Local-energy lower bounds in the Pᵉ sector of charges −2, −1, +3 with masses 1, 4, 2

Particles 1, 2 and 3 have charges −2, −1, +3 and masses 1, 4, 2, and move in continuous space. With ħ = 1,
H = p₁²/2 + p₂²/8 + p₃²/4 − 6/r₁ − 3/r₂ + 2/r₁₂,
where r₁ and r₂ are measured from particle 3 and p₃ = −p₁ − p₂.
The Pᵉ sector has L = 1 and even parity. It has no s orbitals, so its continuum starts at E∞ = −3, the 2p energy of the pair (1, 3), whose reduced mass is 2/3. Bound the bottom E₁ of its spectrum from below without knowing any higher level, with gaps relative to the binding energy B = E∞ − E₁.

Bounds and the final range are rounded outwards (lower ends down, upper ends up). Gaps come from the printed numbers.

Barta's inequality. Every function of the sector with L_z = 1 is A times a function of r₁, r₂, r₁₂, with wⱼ = xⱼ + iyⱼ and A = w₁z₂ − z₁w₂. Take φ = N exp(−S) with N = A, which needn't be normalizable. Writing ψ = φf gives ⟨H⟩ = ∫ |φ|² Σᵢ|∇ᵢf|²/(2mᵢ) + ⟨Hφ/φ⟩, so E₁ is at least the infimum of the local energy Hφ/φ = V + Σᵢ(ΔᵢS − |∇ᵢS|² + 2∇ᵢS·∇ᵢN/N)/(2mᵢ), as the kinetic energy annihilates N. The poles of the potential V cancel if S's slope in each distance is exactly that pair's reduced mass times its attraction, divided by 1 plus the order of N's zero where that pair meets, here (2/3) × 6/2, (4/3) × 3/2 and −0.8 × 2/2. That gives S₀ = 2r₁ + 2r₂ − 0.8r₁₂ and, with θᵢ the angle at particle i,
Hφ/φ = −4.9 + 1.6 cos θ₁ + 0.4 cos θ₂ − 2 cos θ₃.
This is least on a straight line, since a stationary triangle would need all three cosines' coefficients to share a strict sign. With particle 1, 2 or 3 in the middle it is −8.1, −5.7 or −0.9, so E₁ ≥ −8.1. Dropping the repulsion and p₃² gives −9, which is worse. From above, 126 Hylleraas terms give E₁ ≤ −3.3747, which sets the scale B ≈ 0.3747.

Cubic corrections. Take S = S₀ + P/(ℓ² + r₁² + r₂²) with ℓ = 2, where the cubic P leaves those slopes unchanged wherever two particles meet. Hφ/φ is concave in P, so the best P solves a convex problem. Its terms were dropped one at a time, always the one least missed on a sample of triangles. The table admits them in the reverse order, and gives the best bound so far:
term added | E₁ ≥ | gap/B
r₁₂² | −8.1 | 13
r₂(r₁² − r₁₂²) | −6.37 | 8.0
r₁³ | −5.61 | 6.0
r₂³ | −5.57 | 5.9
r₁₂³ | −5.46 | 5.6
[r₁r₂(r₁ + r₂ − r₁₂) + r₁₂(r₁² + r₂²)/2] | −5.34 | 5.2
r₁(r₂² − r₁₂²) | −4.62 | 3.3
r₁² | −4.44 | 2.8
r₂² | −4.34 | 2.6
r₁₂(r₁² − r₂²) | −4.322 | 2.5
With all the terms, ℓ = 0.7 gives −4.42, ℓ = 5 gives −5.11 and ℓ = 10 gives −6.28.

Certificates. Clearing denominators turns Hφ/φ − E into a polynomial of degree 11, and its Bernstein coefficients are checked to be nonnegative on boxes of size and shape that cover all triangles, however large. With P's coefficients rounded, which can cost a little,
P = 1.2r₁₂² − 0.77r₂(r₁² − r₁₂²) proves E₁ ≥ −6.39;
P = 2.1r₁₂² − 0.81r₁³ − 0.51r₂³ − 0.33r₁₂³ − 0.73r₂(r₁² − r₁₂²) + 0.44[r₁r₂(r₁ + r₂ − r₁₂) + r₁₂(r₁² + r₂²)/2] proves E₁ ≥ −5.37;
P = 1.09r₁² + 2.1r₂² + 1.76r₁₂² − 1.29r₁³ − 1.73r₂³ − 0.961r₁₂³ − 1.16r₁(r₂² − r₁₂²) − 1.42r₂(r₁² − r₁₂²) + 1.34[r₁r₂(r₁ + r₂ − r₁₂) + r₁₂(r₁² + r₂²)/2] proves E₁ ≥ −4.347. On a few triangles, the local energy of S₀ compares as follows with that for the last P, whose three parts use the unrounded slopes:
r₁, r₂, r₁₂ | Hφ/φ for S₀ | S's three slopes | V | terms linear in S | quadratic term | Hφ/φ
0.7, 1.4, 0.7 | −8.10 | 1.90, 1.47, 0.0216 | −7.86 | 9.70 | −4.88 | −3.04
0.7, 1.4, 2.1 | −0.90 | 2.07, 1.88, 0.249 | −9.76 | 10.52 | −3.27 | −2.51
0.7, 3.5, 2.8 | −8.10 | 1.97, 0.279, 0.687 | −8.71 | 8.99 | −2.21 | −1.93
1.4, 0.7, 0.7 | −5.70 | 1.40, 2.06, −0.0179 | −5.71 | 7.17 | −4.50 | −3.04
1.4, 7, 7 | −4.55 | 2.14, 0.239, 0.406 | −4.429 | 4.602 | −3.687 | −3.514
2.8, 3.5, 0.7 | −8.10 | 1.59, 0.865, −0.265 | −0.14 | 1.37 | −3.27 | −2.04
3.5, 1.4, 2.8 | −4.85 | 0.604, 1.94, 0.522 | −3.14 | 2.83 | −2.45 | −2.76
4.2, 5.6, 7 | −3.62 | 1.46, 0.685, 0.412 | −1.679 | 0.966 | −2.295 | −3.008

What holds the cubic bound down at ℓ = 2. The dual optimum (uncertified) is a distribution over the triangles where Hφ/φ is least. Each row merges nearby triangles and shows the heaviest:
weight | r₁, r₂, r₁₂
62% | 1.21, 1.80, 2.33
17% | 0.661, 0.661, ≈ 0 (flat)
8% | infinitely large, as 1.00 : 1.00 : ≈ 0 (flat)
6% | 1.29, 0.08, 1.21 (flat)
6% | infinitely large, as ≈ 0 : 1.00 : 1.00 (flat)
1% | ≈ 0, 1.66, 1.66 (flat)
< 1% | all others

Higher degrees. Take S = S₀ + P/(ℓ² + r₁² + r₂²)ⁿ, with P of degree 2n + 1 and ℓ from a coarse scan:
n | coefficients | ℓ | E₁ ≥ | gap/B | seconds
1 | 10 | 2 | −4.322 | 2.5 | 0.6
2 | 40 | 2 | −3.4671 | 0.25 | 5
3 | 98 | 2 | −3.3853 | 0.028 | 30
So −3.3853 ≤ E₁ ≤ −3.3747. The binding energy lies between 0.3747 and 0.3853.